Four electrons on a sphere around a monopole

Four electrons move on a continuous sphere of radius R = 1.5 bohr, pierced evenly by two flux quanta (all Landau levels, no Zeeman term). In units of R and ħ²/mR², and with kinetic momenta π, H = Σ½πᵢ² + ΣV over six pairs, with V = 1.5/r along the chord r. E is the lowest level with S = 1, L = 4.

Bounds are rounded outwards (lower ones down, upper ones up). Gaps come from the printed numbers.

Shells l = 1, 2, 3, 4, … have energies 0.5, 2.5, 5.5, 9.5, … This symmetry first occurs in the configuration (1)³(2), and has 1, 3, 2, 4, 11, 1, 20, … multiplets at kinetic energies 4, 6, 7, 8, 9, 10, 11, … So r ≤ 2 gives E ≥ 4 + 6 × 0.75 = 8.5.

In Legendre polynomials 1/r = ΣPₖ and r = 4/3 − (4/5)P₁ − (4/21)P₂ − (4/45)P₃ − … By exchange symmetry and angular momentum J, that state and the first of some other symmetries have these numbers of pairs.
pair | J | ⟨1/r⟩ = ⟨P₀⟩ + ⟨P₁⟩ + … | ⟨r⟩ | S = 1, L = 4 | S = 0, L = 4 | S = 2, L = 2 | S = 1, L = 0
(1)², antisymmetric | 1 | 1 − 1/4 − 1/20 = 7/10 | 54/35 | 3/2 | 3/2 | 3 | 3/2
(1)², symmetric | 2 | 1 + 1/4 + 1/100 = 63/50 | 198/175 | 3/2 | 3/2 | 0 | 3/2
(1)(2), antisymmetric | 1 | 1 − 3/10 + 1/10 − 3/35 = 5/7 | 164/105 | 0 | 0 | 3/5 | 1
(1)(2), antisymmetric | 2 | 1 + 1/15 − 1/5 − 1/35 = 88/105 | 416/315 | 2/3 | 0 | 1 | 3/2
(1)(2), antisymmetric | 3 | 1 − 2/15 − 4/35 − 1/245 = 110/147 | 3224/2205 | 11/6 | 3/2 | 7/5 | 0
(1)(2), symmetric | 1 | 1 − 1/5 − 1/5 + 3/35 = 24/35 | 32/21 | 0 | 0 | 0 | 1/2
(1)(2), symmetric | 2 | 1 − 7/30 + 3/10 + 1/35 = 23/21 | 92/63 | 0 | 2/3 | 0 | 0
(1)(2), symmetric | 3 | 1 + 7/15 + 3/35 + 1/245 = 1144/735 | 416/441 | 1/2 | 5/6 | 0 | 0
For S = 1, L = 4, first order is 4 + 1.5 × (1.0500 + 1.8900 + 0.5587 + 1.3719 + 0.7782), so E ≤ 12.474. Bazley's V ≥ Π(ΠV⁻¹Π)⁻¹Π, with Π projecting on this configuration, puts 1/⟨r⟩ for ⟨1/r⟩, giving 4 + 1.5 × (0.9722 + 1.3258 + 0.5048 + 1.2539 + 0.5300) ≈ 10.880, but the untouched levels start at 6, so only that much is proved.

Projecting V + c on all products under a kinetic cut leaves the others above cut − 6c. For example 1/(V + 1.8) ≈ 0.329 − 0.0971P₁ − 0.0542P₂ − 0.0344P₃ − … Against Rayleigh–Ritz there, relative to the Coulomb shift 7.65:
cut | multiplets | c | lower | upper | gap | time
7 | 4 | 0 | 7.000 | 12.111 | 67% | 10 ms
9 | 10 | 0 | 9.000 | 11.895 | 38% | 30 ms
11 | 22 | 0 | 11.000 | 11.797 | 10% | 50 ms
14 | 67 | 0.3 | 11.428 | 11.705 | 3.6% | 0.12 s
18 | 151 | 1 | 11.491 | 11.672 | 2.4% | 0.26 s
23 | 350 | 1.8 | 11.530 | 11.651 | 1.6% | 1.3 s
At the last cut c = 0 would give 11.499. Altogether 11.530 ≤ E ≤ 11.651. In the trial state's main configurations, the projected (and trial) state has weight 0.854 (0.826) in (1)³(2), 0.091 (0.100) in (1)²(2)², 0.025 (0.029) in (1)³(3), 0.011 (0.016) in (1)(2)³ and 0.010 (0.014) in (1)²(2)(3), and its pairs average P₁ ≈ −0.124 (−0.131), P₂ ≈ −0.065 (−0.070) and P₃ ≈ −0.008 (−0.012).

The same method encloses those other symmetries' lowest levels.
symmetry | first in | first order | lowest level | against E
S = 0, L = 4 | (1)³(2) | 4 + 1.5 × (1.0500 + 1.8900 + 1.1224 + 0.7302 + 1.2971) ≈ 13.135 | [11.79, 11.95] | 0.139 to 0.420 above
S = 2, L = 2 | (1)³(2) | 4 + 1.5 × (2.1000 + 0.4286 + 0.8381 + 1.0476) ≈ 10.621 | [10.501, 10.516] | 1.014 to 1.150 below
S = 1, L = 0 | (1)³(2) | 4 + 1.5 × (1.0500 + 1.8900 + 0.7143 + 1.2571 + 0.3429) ≈ 11.881 | [11.29, 11.43] | 0.100 to 0.361 below